Closed-form bounds for 1,3,5-trivinylbenzene in the Hubbard model

The molecule is C₁₂H₁₂, with the SMILES C=Cc1cc(C=C)cc(C=C)c1. Its 12 carbons, numbered in that order, have one π orbital each, and the 12 bonds are 1–2–…–7, 8–9–10–11, 3–12, 5–8 and 9–12. The Hamiltonian is H = −t Σ hᵢⱼ + U Σ nᵢ↑nᵢ↓, where hᵢⱼ = Σσ (c†ᵢσ cⱼσ + h.c.) hops along a bond. Here t = 1 and U = 8, so energies are in units of t.

We bracket E₀, the lowest energy of this finite lattice model with 12 π electrons, from the bond graph and its spectrum. Working figures are rounded, while bounds come from interval arithmetic.

Bounds are rounded outwards (lower ones down, upper ones up), and working figures to the nearest. Gaps and percentages come from the printed bounds.

The graph is bipartite, with the six atoms 1, 3, 5, 7, 9 and 11 on one sublattice and six on the other, so by Lieb's theorem the ground state has spin 0. Its adjacency matrix A has no zero eigenvalues, and the eigenvalues are ±x, where y = x² solves y⁶ − 12y⁵ + 51y⁴ − 96y³ + 81y² − 30y + 4 = 0. So x = 2.2882, 1.6180 (twice), 0.8740 and 0.6180 (twice). Dropping the repulsion gives E₀ ≥ −2Σx ≥ −15.269.

At half filling the repulsion equals 4Σ(nᵢ − 1)². Shared equally among each atom's bonds, it leaves 12 dimers, whose lowest states are singlets at w/2 − √(w²/4 + 4), with w the mean of 8/degree over the two ends.

degrees | bonds | w | energy ≥
1 and 2 | 3 | 6 | −0.6056
2 and 3 | 9 | 10/3 | −0.9368

These add up to −10.2480. Give each atom all of its repulsion and half of each hop. Its d neighbours act as one orbital with hopping √d/2, so that star's lowest energy is 2 − √(4 + d). With three of degree 1, six of degree 2 and three of degree 3, E₀ ≥ −3×0.2361 − 6×0.4495 − 3×0.6458 = −5.3427.

Langer and Mattis's bound splits H − 24 by spin, into two copies of Tσ + 2Σsᵢ(nᵢσ − ½), where Tσ is one spin's hopping and sᵢ = 2nᵢ,−σ − 1 = ±1 is conserved. With s the diagonal matrix of those signs, each is at least −½tr√(A² + 4 − 2(As + sA)). Changing sign on one sublattice reverses only the last term, so by concavity it can be dropped:
E₀ ≥ 24 − tr√(A² + 4) ≈ 24 − 2(3.0391 + 2×2.5725 + 2.1826 + 2×2.0933) = −5.1066, and the certified bound is E₀ ≥ −5.107.

For upper bounds, let the two spins fill the negative levels of −A with opposite staggered potentials ±Δ. At Δ = 3.8, with ω = √(x² + Δ²), each eigenvalue ±x contributes −x²/ω to the hopping energy and Δ/ω to the total staggered moment.

x | eigenvalues | ω | x²/ω | Δ/ω
2.2882 | 2 | 4.4357 | 1.1804 | 0.8567
1.6180 | 4 | 4.1301 | 0.6339 | 0.9201
0.8740 | 2 | 3.8992 | 0.1959 | 0.9746
0.6180 | 4 | 3.8499 | 0.0992 | 0.9870

The hopping energy is −5.6850, and the moment per atom is m = 0.94092. Each atom's double occupancy is (1 − mᵢ²)/4, and uneven moments only lower the total, so this spin-density wave's repulsion is at most 24(1 − m²) ≈ 2.7521, and E₀ ≤ −2.932. A self-consistent unrestricted determinant reaches −2.942, with |n↑ − n↓| = 0.97 (1, 7, 11), 0.94 (2, 4, 6, 8, 10, 12) and 0.91 (3, 5, 9) on the atoms in brackets.

A product of singlets puts the six-electron ground state on the hexagon {3, 4, 5, 8, 9, 12} (at most −2.0481) and the two-electron one on 1–2, 6–7 and 10–11 (4 − √20 = −0.4721 each). The other three bonds average to zero, so E₀ ≤ −3.464.

With the product of singlets, −5.107 ≤ E₀ ≤ −3.464, a gap of 47% of that state's binding energy from separate atoms. Redoing the closed-form constructions at other U, with Δ retuned (to 0, the free determinant, for U ≤ 1), gives:

U | E₀ ≥ | ≤ spin-density wave | ≤ product of singlets | gap to the best of these
0.5 | −13.863 | −13.768 | −12.571 | 0.69%
1 | −12.638 | −12.268 | −11.285 | 3.0%
2 | −10.653 | −9.269 | −9.117 | 15%
4 | −7.962 | −5.515 | −6.153 | 29%
16 | −2.855 | −1.491 | −1.798 | 59%